Which orbitals need the T2′ condition

Example 1: the cation C₂H₆N⁺ (SMILES C1C[NH2+]1), in the valence orbitals of 6-31G

The cation C₂H₆N⁺ (SMILES C1C[NH2+]1, with its heavy atoms numbered from the left). Its nuclei are fixed at these points, in Å:
C1 −0.736 0 −0.462
C2 0.736 0 −0.462
N 0 0 0.802
H4 −1.273 −0.908 −0.704
H5 −1.273 0.908 −0.704
H6 1.273 0.908 −0.704
H7 1.273 −0.908 −0.704
H8 0 −0.847 1.373
H9 0 0.847 1.373
We keep 18 electrons in 18 localized RHF/6-31G valence orbitals, freeze 6 core electrons and leave out everything beyond the span of the intrinsic atomic orbitals (built on a minimal ANO-RCC basis). Filled in Hartree–Fock: 1 = σ(C1–C2), 2 = σ(C1–C2–N), 3 = sp(C1) − sp(C2) − p(N), 4 = σ(C1–H4), 5 = σ(C1–H5), 6 = σ(C2–H6), 7 = σ(C2–H7), 8 = σ(N–H8), 9 = σ(N–H9). Empty: 10 = σ*(C1–C2), 11 = σ*(C1–N), 12 = σ*(C1–H4), 13 = σ*(C1–H5), 14 = σ*(C2–N), 15 = σ*(C2–H6), 16 = σ*(C2–H7), 17 = σ*(N–H8), 18 = σ*(N–H9).

H is the Hamiltonian in these orbitals, defined by its integrals rounded to doubles, and E₀ is its lowest singlet energy, in this finite basis and not the continuum. Energies are in millihartree, measured from the Hartree–Fock energy, rounded to −133.34454 hartree. Hartree–Fock means the solution that our iterations reach, which need not be the lowest. Bounds are proved, rounding errors included, and other numbers are only computed. The bounds are rounded outwards, and the windows between them come from the printed numbers, as do percentages. A solve can stop short of its optimum, usually by under 0.1 millihartree, so two solves of the same program can differ slightly.

A lower bound L comes from a semidefinite program that writes H − L as a sum of squares, plus terms that vanish at this electron number and spin. The P, Q and G conditions supply the squares O†O in which O is a sum of terms a_p a_q (P), of terms a†_p a†_q (Q), or of terms a†_p a_q and a constant (G). The T2′ condition supplies (C + u)†(C + u) + (C + v)(C + v)†, whose three-body parts cancel. Here C is a sum of cubic terms a†_p a_q a_r, and u and v are sums of single annihilators. We use the doublet part of T2′, in which C has spin ½ and is a sum of terms E_pq a_r, where E_pq = a†_p↑ a_q↑ + a†_p↓ a_q↓. The dual program minimizes the energy over one- and two-electron density matrices that give the vanishing terms a zero mean and no allowed square a negative one. No real state need have these relaxed density matrices. A square's mean is a quadratic form in its coefficients, so each condition says that this form's matrix has no negative eigenvalue. To write it, we normal-order the terms with respect to Hartree–Fock, and count distinct products of spin-orbital operators as orthonormal.

An upper bound comes from a trial state, for which we try two or more choices of orbitals and starting point, suggested by a rough solve with T2′, and keep the most promising. Apart from the bound, we compute the state's second-order perturbation correction, from a random sample of its terms if there are too many to sum.

A selected-CI trial state of about 1 million determinants in localized orbitals gives E₀ ≤ −211.8, and second-order perturbation theory would lower its energy by 0.21. P, Q and G give E₀ ≥ −287.7, so the window between the bounds is 75.9 wide.

The whole T2′ matrix has rows for 18³ = 5832 index triples pqr. It gives E₀ ≥ −213.7, a window of 1.9. To see which orbitals it needs, we now allow only the triples with at least one index in a set A, and let u and v range over all orbitals. Each round tries adding each group of orbitals to A, and keeps the change that gains most per new triple. Where two tries are the same up to symmetry, we may solve just one. We stop once we have 94% of the whole matrix's gain or 70% of its triples, or when only one group is left. A group's change in occupation is the sum of |occupation − Hartree–Fock occupation| over its orbitals.
group | orbitals | change in occupation in the trial state | in the relaxed density matrices of P, Q and G
σ(C1–C2) | 1, 10 | 0.064 | 0.087
σ(C1–C2–N) | 2 | 0.027 | 0.036
mixed(3) | 3 | 0.033 | 0.047
σ(C1–H4) | 4, 12 | 0.043 | 0.061
σ(C1–H5) | 5, 13 | 0.043 | 0.061
σ(C2–H6) | 6, 15 | 0.043 | 0.061
σ(C2–H7) | 7, 16 | 0.043 | 0.061
σ(N–H8) | 8, 17 | 0.044 | 0.060
σ(N–H9) | 9, 18 | 0.044 | 0.060
σ(C1–N) | 11 | 0.032 | 0.042
σ(C2–N) | 14 | 0.032 | 0.042

Before trying a change, we find the lowest and the fifth-lowest eigenvalue of the enlarged T2′ matrix at the present relaxed density matrices, in thousandths. A negative eigenvalue is a violation, and any above −0.05 is shown as 0. We also find the excess pair energy: how much lower the relaxed density matrices put the mean of H's double excitations ij → ab, from occupied to empty orbitals, than the trial state does. It counts the excitations whose four indices would contain an allowed triple for the first time. We leave it out where it is negligible for every change, and altogether if the relaxed one-electron density matrix, with either none or all of the triples, is far from the trial state's.

Round 1, with A empty.
change | new triples | lowest eigenvalue | fifth | excess pair energy
σ(C1–C2) | 1736 | −24.3 | −14.0 | 28.0
σ(C1–C2–N) | 919 | −9.2 | −5.9 | 18.3
mixed(3) | 919 | −9.0 | −6.0 | 14.5
σ(C1–H4) | 1736 | −18.7 | −13.4 | 17.3
σ(C1–H5) | 1736 | −18.7 | −13.4 | 17.3
σ(C2–H6) | 1736 | −18.7 | −13.4 | 17.3
σ(C2–H7) | 1736 | −18.8 | −13.4 | 17.3
σ(N–H8) | 1736 | −16.1 | −11.6 | 15.9
σ(N–H9) | 1736 | −16.1 | −11.6 | 15.9
σ(C1–N) | 919 | −13.2 | −7.5 | 20.9
σ(C2–N) | 919 | −13.2 | −7.5 | 20.9
Gains (here and below, from the unrounded bounds), largest first: σ(C1–C2) 18.4, σ(C1–H4) 12.5, σ(C1–H5) 12.5, σ(C2–H6) 12.5, σ(C2–H7) 12.5, σ(N–H8) 12.2, σ(N–H9) 12.2, σ(C1–N) 6.8, σ(C2–N) 6.8, σ(C1–C2–N) 5.5, mixed(3) 4.9.
We add σ(C1–C2), which allows 18³ − 16³ = 1736 triples and gives E₀ ≥ −269.2, a window of 57.4.

Round 2, with A = {1, 10}.
change | new triples | lowest eigenvalue | fifth | excess pair energy
σ(C1–C2–N) | 721 | −8.7 | −4.9 | 11.6
mixed(3) | 721 | −10.6 | −5.3 | 10.8
σ(C1–H4) | 1352 | −14.4 | −8.9 | 7.4
σ(C1–H5) | 1352 | −14.4 | −8.9 | 7.4
σ(C2–H6) | 1352 | −14.4 | −8.9 | 7.4
σ(C2–H7) | 1352 | −14.4 | −8.9 | 7.4
σ(N–H8) | 1352 | −15.2 | −10.1 | 13.6
σ(N–H9) | 1352 | −15.2 | −10.1 | 13.6
σ(C1–N) | 721 | −12.8 | −6.5 | 13.4
σ(C2–N) | 721 | −12.8 | −6.5 | 13.4
Gains, largest first: σ(C1–H4) 11.8, σ(C1–H5) 11.8, σ(C2–H6) 11.8, σ(C2–H7) 11.8, σ(N–H8) 11.7, σ(N–H9) 11.7, σ(C1–N) 10.7, σ(C2–N) 10.7, mixed(3) 9.0, σ(C1–C2–N) 8.8.
We add σ(C1–N), which allows 18³ − 15³ = 2457 triples and gives E₀ ≥ −258.5, a window of 46.7.

Round 3, with A = {1, 10, 11}.
change | new triples | lowest eigenvalue | fifth | excess pair energy
σ(C1–C2–N) | 631 | −7.4 | −4.9 | 7.1
mixed(3) | 631 | −9.1 | −5.2 | 5.8
σ(C1–H4) | 1178 | −10.1 | −5.5 | 3.9
σ(C1–H5) | 1178 | −10.1 | −5.5 | 3.9
σ(C2–H6) | 1178 | −12.7 | −8.2 | 6.6
σ(C2–H7) | 1178 | −12.7 | −8.2 | 6.6
σ(N–H8) | 1178 | −13.1 | −9.0 | 8.9
σ(N–H9) | 1178 | −13.1 | −9.0 | 8.9
σ(C2–N) | 631 | −14.5 | −6.8 | 11.3
Gains, largest first: σ(C2–N) 12.9, σ(N–H8) 12.6, σ(N–H9) 12.6, σ(C2–H6) 11.2, σ(C2–H7) 11.2, σ(C1–C2–N) 8.8, σ(C1–H4) 8.7, σ(C1–H5) 8.7, mixed(3) 8.5.
We add σ(C2–N), which allows 18³ − 14³ = 3088 triples and gives E₀ ≥ −245.6, a window of 33.8.

Round 4, with A = {1, 10, 11, 14}.
change | new triples | lowest eigenvalue | fifth | excess pair energy
σ(C1–C2–N) | 547 | −6.1 | −3.5 | 2.9
mixed(3) | 547 | −5.6 | −2.6 | 1.5
σ(C1–H4) | 1016 | −9.2 | −5.1 | 3.3
σ(C1–H5) | 1016 | −9.2 | −5.1 | 3.3
σ(C2–H6) | 1016 | −9.2 | −5.1 | 3.3
σ(C2–H7) | 1016 | −9.2 | −5.1 | 3.3
σ(N–H8) | 1016 | −10.0 | −6.1 | 4.9
σ(N–H9) | 1016 | −10.0 | −6.1 | 4.9
Gains, largest first: σ(N–H8) 10.0, σ(N–H9) 10.0, σ(C1–H4) 8.2, σ(C1–H5) 8.2, σ(C2–H6) 8.2, σ(C2–H7) 8.2, σ(C1–C2–N) 6.0, mixed(3) 5.2.
We add σ(C1–C2–N), which allows 18³ − 13³ = 3635 triples and gives E₀ ≥ −239.6, a window of 27.8.

Round 5, with A = {1, 2, 10, 11, 14}.
change | new triples | lowest eigenvalue | fifth | excess pair energy
mixed(3) | 469 | −4.9 | −2.2 | 1.2
σ(C1–H4) | 866 | −9.3 | −4.6 | 2.7
σ(C1–H5) | 866 | −9.3 | −4.6 | 2.7
σ(C2–H6) | 866 | −9.3 | −4.6 | 2.7
σ(C2–H7) | 866 | −9.3 | −4.6 | 2.7
σ(N–H8) | 866 | −8.6 | −3.9 | 2.9
σ(N–H9) | 866 | −8.6 | −3.9 | 2.9
Gains, largest first: σ(C1–H4) 7.1, σ(C1–H5) 7.1, σ(C2–H6) 7.1, σ(C2–H7) 7.1, σ(N–H8) 7.1, σ(N–H9) 7.1, mixed(3) 4.7.
We add mixed(3), which allows 18³ − 12³ = 4104 triples and gives E₀ ≥ −234.9, a window of 23.1.

So 70% of the triples gain 52.8 of the possible 74.0, or 71%.

Example 2: the molecule C₃H₄NOP (SMILES N#CC(=O)CP), in the valence orbitals of 6-31G

The definitions and methods carry over from above, with every symbol now referring to this example.

The molecule C₃H₄NOP (SMILES N#CC(=O)CP, with its heavy atoms numbered from the left). Its nuclei are fixed at these points, in Å:
N 0.052 −1.374 −2.217
C2 −0.004 −0.471 −1.516
C3 −0.109 0.672 −0.619
O 0.453 1.716 −0.834
C5 −0.923 0.364 0.596
P 0.216 −0.498 1.826
H7 −1.289 1.28 1.064
H8 −1.755 −0.311 0.384
H9 1.272 0.404 1.68
H10 0.77 −1.389 0.9
We keep 32 electrons in 28 localized RHF/6-31G valence orbitals, freeze 20 core electrons and leave out everything beyond the span of the intrinsic atomic orbitals (built on a minimal ANO-RCC basis). Filled in Hartree–Fock: 1 = sp(N), 2 = σ(N–C2), 3 = π(N–C2), 4 = π′(N–C2), 5 = σ(C2–C3), 6 = σ(C3–O), 7 = π(C3–O), 8 = σ(C3–C5), 9 = sp(O), 10 = p(O), 11 = σ(C5–P), 12 = σ(C5–H7), 13 = σ(C5–H8), 14 = sp(P), 15 = σ(P–H9), 16 = σ(P–H10). Empty: 17 = σ*(N–C2), 18 = π*(N–C2), 19 = π*′(N–C2), 20 = σ*(C2–C3), 21 = σ*(C3–O), 22 = π*(C3–O), 23 = σ*(C3–C5), 24 = σ*(C5–P), 25 = σ*(C5–H7), 26 = σ*(C5–H8), 27 = σ*(P–H9), 28 = σ*(P–H10).

Energies are in millihartree, measured from the Hartree–Fock energy, rounded to −585.75805 hartree.

A selected-CI trial state of about 1 million determinants in localized orbitals gives E₀ ≤ −371.5, and second-order perturbation theory would lower its energy by 3.0. P, Q and G give E₀ ≥ −492.7, so the window between the bounds is 121.2 wide.

The whole T2′ matrix has rows for 28³ = 21952 index triples pqr. It gives E₀ ≥ −379.3, a window of 7.8. To see which orbitals it needs, we now allow only the triples with at least two indices in a set A, and let u and v range over all orbitals. Each round tries adding each group of orbitals to A, and keeps the change that gains most.
group | orbitals | change in occupation in the trial state | in the relaxed density matrices of P, Q and G
sp(N) | 1 | 0.011 | 0.025
σ(N–C2) | 2, 17 | 0.034 | 0.044
π(N–C2) | 3, 4, 18, 19 | 0.278 | 0.372
σ(C2–C3) | 5, 20 | 0.048 | 0.080
σ(C3–O) | 6, 21 | 0.042 | 0.056
π(C3–O) | 7, 22 | 0.156 | 0.244
σ(C3–C5) | 8, 23 | 0.051 | 0.082
filled(O) | 9, 10 | 0.015 | 0.047
σ(C5–P) | 11, 24 | 0.064 | 0.104
C5–H bonds | 12, 13, 25, 26 | 0.090 | 0.134
sp(P) | 14 | 0.013 | 0.039
P–H bonds | 15, 16, 27, 28 | 0.109 | 0.143

Round 1, with A empty.
change | new triples | lowest eigenvalue | fifth | excess pair energy
sp(N) | 82 | 0 | 0 | 2.6
σ(N–C2) | 320 | −2.4 | −0.9 | 7.4
π(N–C2) | 1216 | −10.7 | −9.0 | 25.6
σ(C2–C3) | 320 | −5.4 | −3.8 | 16.7
σ(C3–O) | 320 | −2.1 | −1.3 | 9.1
π(C3–O) | 320 | −3.6 | −0.6 | 14.6
σ(C3–C5) | 320 | −4.6 | −3.6 | 15.5
filled(O) | 320 | 0 | 0 | 2.7
σ(C5–P) | 320 | −5.1 | −2.6 | 11.7
C5–H bonds | 1216 | −12.6 | −11.5 | 20.3
sp(P) | 82 | 0 | 0 | 3.7
P–H bonds | 1216 | −10.5 | −8.5 | 11.2
Gains (here and below, from the unrounded bounds), largest first: C5–H bonds 8.7, π(N–C2) 5.9, P–H bonds 4.9, σ(C2–C3) 1.0, σ(C3–C5) 0.89, σ(C5–P) 0.47, σ(N–C2) 0.45, σ(C3–O) 0.26, π(C3–O) 0.24, sp(N) 0.00, filled(O) 0.00, sp(P) 0.00.
We add C5–H bonds, which allows 4³ + 3·4²·24 = 1216 triples and gives E₀ ≥ −484.1, a window of 112.6.

Round 2, with A = {12, 13, 25, 26}.
change | new triples | lowest eigenvalue | fifth | excess pair energy
sp(N) | 634 | −1.5 | −0.8 | 2.7
σ(N–C2) | 1376 | −3.2 | −2.1 | 7.7
π(N–C2) | 3136 | −15.9 | −11.5 | 26.8
σ(C2–C3) | 1376 | −7.5 | −5.7 | 18.6
σ(C3–O) | 1376 | −4.7 | −4.1 | 10.8
π(C3–O) | 1376 | −8.1 | −5.1 | 17.2
σ(C3–C5) | 1376 | −10.8 | −7.7 | 16.7
filled(O) | 1376 | −3.7 | −2.2 | 3.6
σ(C5–P) | 1376 | −10.0 | −7.4 | 13.5
sp(P) | 634 | −3.2 | −2.1 | 4.7
P–H bonds | 3136 | −16.0 | −12.7 | 13.8
Gains, largest first: P–H bonds 9.0, π(N–C2) 8.2, σ(C3–C5) 8.1, σ(C5–P) 7.7, π(C3–O) 3.2, σ(C2–C3) 3.1, σ(C3–O) 2.2, σ(N–C2) 0.90, filled(O) 0.83, sp(P) 0.71, sp(N) 0.13.
We add P–H bonds, which allows 8³ + 3·8²·20 = 4352 triples and gives E₀ ≥ −475.1, a window of 103.6.

Round 3, with A = {12, 13, 15, 16, 25–28}.
change | new triples | lowest eigenvalue | fifth | excess pair energy
sp(N) | 994 | −1.7 | −1.2 | 2.8
σ(N–C2) | 2048 | −3.6 | −2.5 | 7.9
π(N–C2) | 4288 | −17.2 | −12.5 | 27.3
σ(C2–C3) | 2048 | −7.8 | −6.2 | 18.7
σ(C3–O) | 2048 | −5.0 | −4.1 | 10.9
π(C3–O) | 2048 | −8.9 | −6.3 | 17.9
σ(C3–C5) | 2048 | −11.0 | −7.6 | 16.4
filled(O) | 2048 | −3.7 | −2.2 | 3.7
σ(C5–P) | 2048 | −10.7 | −7.9 | 11.4
sp(P) | 994 | −4.7 | −3.5 | 2.6
Gains, largest first: σ(C5–P) 12.2, π(N–C2) 9.5, σ(C3–C5) 9.5, π(C3–O) 4.6, σ(C2–C3) 3.9, sp(P) 3.5, σ(C3–O) 2.8, σ(N–C2) 1.2, filled(O) 1.2, sp(N) 0.24.
We add σ(C5–P), which allows 10³ + 3·10²·18 = 6400 triples and gives E₀ ≥ −462.8, a window of 91.3.

Round 4, with A = {11–13, 15, 16, 24–28}.
change | new triples | lowest eigenvalue | fifth | excess pair energy
sp(N) | 1102 | −2.0 | −1.3 | 2.8
σ(N–C2) | 2240 | −3.6 | −2.4 | 7.9
π(N–C2) | 4576 | −17.5 | −12.4 | 27.1
σ(C2–C3) | 2240 | −8.3 | −6.5 | 18.4
σ(C3–O) | 2240 | −5.4 | −4.1 | 10.5
π(C3–O) | 2240 | −11.4 | −7.8 | 17.8
σ(C3–C5) | 2240 | −11.7 | −6.6 | 13.1
filled(O) | 2240 | −3.7 | −2.3 | 3.8
sp(P) | 1102 | −2.9 | −2.0 | 0.8
Gains, largest first: π(N–C2) 10.6, σ(C3–C5) 10.4, π(C3–O) 7.2, σ(C2–C3) 5.2, σ(C3–O) 3.6, sp(P) 2.5, filled(O) 1.7, σ(N–C2) 1.5, sp(N) 0.34.
We add π(N–C2), which allows 14³ + 3·14²·14 = 10976 triples and gives E₀ ≥ −452.2, a window of 80.7.

Round 5, with A = {3, 4, 11–13, 15, 16, 18, 19, 24–28}.
change | new triples | lowest eigenvalue | fifth | excess pair energy
sp(N) | 1174 | −3.3 | −2.1 | 1.3
σ(N–C2) | 2336 | −8.2 | −5.1 | 6.2
σ(C2–C3) | 2336 | −12.3 | −8.4 | 15.5
σ(C3–O) | 2336 | −6.7 | −5.5 | 12.3
π(C3–O) | 2336 | −16.2 | −11.2 | 20.6
σ(C3–C5) | 2336 | −12.5 | −7.5 | 14.0
filled(O) | 2336 | −5.9 | −2.7 | 4.8
sp(P) | 1174 | −2.8 | −1.7 | 0.7
Gains, largest first: π(C3–O) 15.7, σ(C3–C5) 14.0, σ(C2–C3) 13.6, σ(N–C2) 9.1, σ(C3–O) 7.0, filled(O) 3.4, sp(P) 3.0, sp(N) 2.6.
We add π(C3–O), which allows 16³ + 3·16²·12 = 13312 triples and gives E₀ ≥ −436.5, a window of 65.0.

Round 6, with A = {3, 4, 7, 11–13, 15, 16, 18, 19, 22, 24–28}.
change | new triples | lowest eigenvalue | fifth | excess pair energy
sp(N) | 1138 | −2.6 | −1.8 | 0.8
σ(N–C2) | 2240 | −6.5 | −4.6 | 4.7
σ(C2–C3) | 2240 | −10.8 | −7.3 | 11.6
σ(C3–O) | 2240 | −6.4 | −4.7 | 9.5
σ(C3–C5) | 2240 | −10.8 | −7.4 | 10.4
filled(O) | 2240 | −4.7 | −2.9 | 3.2
sp(P) | 1138 | −2.8 | −1.8 | 0.6
Gains, largest first: σ(C3–C5) 16.5, σ(C2–C3) 16.2, σ(N–C2) 8.7, σ(C3–O) 8.5, filled(O) 4.2, sp(P) 3.0, sp(N) 2.5.
We add σ(C3–C5), which allows 18³ + 3·18²·10 = 15552 triples and gives E₀ ≥ −420.0, a window of 48.5.

So 71% of the triples gain 72.7 of the possible 113.4, or 64%.